Stretching zero-point energy of 3,3-difluorothietane

Consider the 4 bonds to hydrogen of 3,3-difluorothietane (SMILES FC1(F)CSC1), leaving out all other motion: 1 and 2 are C–H (1.099 Å, a = 1.94 Å⁻¹); 3 and 4 are C–H (1.099 Å, a = 1.95 Å⁻¹). With Δrᵢ a bond's extension and aᵢ its Morse parameter, let xᵢ = aᵢΔrᵢ ∈ ℝ, pᵢ = −i∂/∂xᵢ and yᵢ = 1 − exp(−xᵢ). Wilson's kinetic matrix and B3LYP/def2-SVP force constants, rounded and without couplings under 0.4%, give symmetric matrices g and f. In cm⁻¹, H = p·gp + y·fy, with

p·gp = 68.2(p₁² + p₂²) + 68.9(p₃² + p₄²) − 3.8(p₁p₃ + p₂p₄),
y·fy = 36000(y₁² + y₂²) + 35400(y₃² + y₄²) + 300(y₁y₃ + y₂y₄).

Bound its lowest eigenvalue E. All claims are about this model, not about experiment.

Bounds, including any figure marked "at least", are rounded outwards (lower ones down, upper ones up); within lower bounds, ε and d·η/2 are rounded up, and the bonds' energies down, while the full N is shrunk slightly. The percentages below come from the printed numbers.

Uncoupled, each bond would be a Morse oscillator with energy √(gᵢᵢfᵢᵢ) − gᵢᵢ/4, in all 2·1549.8578 + 2·1544.5240 = 6188.7636. Since |2gᵢⱼpᵢpⱼ| ≤ ε(gᵢᵢpᵢ² + gⱼⱼpⱼ²) for ε = |gᵢⱼ|/√(gᵢᵢgⱼⱼ), and likewise for f, paying for the cross terms leaves the shares (0.972, 0.972, 0.972, 0.972) of the gᵢᵢ and (0.995, 0.995, 0.995, 0.995) of the fᵢᵢ. So E ≥ 2·1524.37 + 2·1519.13 = 6087, and with one quantum in bond 3 the next level is at least 9024.81.

Completing a square with any vector field F(x) gives p·gp ≥ div F − F·g⁻¹F. Take F = N(y − η) for a matrix N with diagonal d, so that div F = Σdᵢ(1 − yᵢ), and put η = f⁻¹d/2. What remains is a quadratic form, and

E ≥ tr N − d·η/2 whenever f − Nᵀg⁻¹N ⪰ 0.

For N = diag(1548.3, 1548.3, 1543.1, 1543.1) that matrix has the pivots 823, 823, 3.12, 3.12, and E ≥ 6182.8 − 66.65. The choice N = √(gf) makes the matrix vanish. Its trace is half the sum of the harmonic frequencies 3091.1, 3091.1, 3165.4, 3165.4, which before their rounding is at least 6256.5165. It has d = (1566.71, 1566.71, 1561.55, 1561.55) and η = (0.0217, 0.0217, 0.0220, 0.0220), whose unrounded values give d·η/2 ≤ 68.2458. A rounded version that passes the test exactly is N = [1566.7, 0, −18.23, 0; 0, 1566.7, 0, −18.23; −18.56, 0, 1561.54, 0; 0, −18.56, 0, 1561.54], which gives 6188.235.

From above, take the product of exp(−bᵢ(1 − mᵢ)xᵢ + bᵢyᵢ), with b = (22.98, 22.98, 22.67, 22.67) and means ⟨y⟩ = m = (0.0217, 0.0217, 0.022, 0.022). Its energy is 3060.827 (kinetic) + 3059.766 (variances) + 68.458 (m·fm). Ritz's method multiplies it by polynomials in y. Each distance below is to the best opposite bound, 6188.276613 or 6188.276614, relative to the anharmonic correction 68.2458.

method | bound | distance | time
N diagonal | ≥ 6116.15 | 106% | 20 ms
N on bonds that meet (8 entries) | ≥ 6188.2707 | 0.0087% | 20 ms
N full (16 entries) | ≥ 6188.2707 | 0.0087% | 4 ms
degree 0 (1 function) | ≤ 6189.06 | 1.1% | 20 ms
degree 2 (15 functions) | ≤ 6188.289 | 0.018% | 20 ms
degree 4 (70 functions) | ≤ 6188.276625 | 1.8×10⁻⁵% | 30 ms
degree 6 (210 functions) | ≤ 6188.276614 | 1.5×10⁻⁶% | 50 ms

Temple's inequality, with the variance 0.0008474 at degree 6 and the next level's bound 9024.81, gives E ≥ 6188.276613. That beats the full N. So 6188.276613 ≤ E ≤ 6188.276614 for 3,3-difluorothietane, and the uncoupled value is too high by at least 0.48.

Forcing some entries of N to zero, and maximizing its trace again, shows what the 4 kinds of pair with the largest |NᵢⱼNⱼᵢ| are worth; the loss is the fall in the lower bound. Couplings are relative to the geometric mean of the diagonal, and the correlation of the y's is the Ritz state's.

pairs | bonds | in g | in f | correlation | loss
(1,3) (2,4) | C–H, C–H | −0.028 | 0.004 | −0.016 | 72
(1,2) | C–H, C–H | 0 | 0 | −1×10⁻¹¹ | <0.3
(1,4) (2,3) | C–H, C–H | 0 | 0 | 0.000 | <0.3
(3,4) | C–H, C–H | 0 | 0 | 0.000 | <0.3

For other masses, recalculate the full N, and the Ritz value at degree 6 with b and m adapted to the new g. A deuteron on bond 1 makes g₁₁ = 36.75 and 5779.2219 ≤ E ≤ 5779.2286. A deuteron on bond 3 makes g₃₃ = 37.12 and 5780.5653 ≤ E ≤ 5780.5720. In this model deuterium therefore prefers bond 1 (C–H), by at least 1.3 cm⁻¹.

Gaps and ratios use the printed bounds unless stated. Intermediate decimals and uncertified values are each rounded from full precision. The final lower bound is from Temple's inequality. The rounded N that is printed proves less.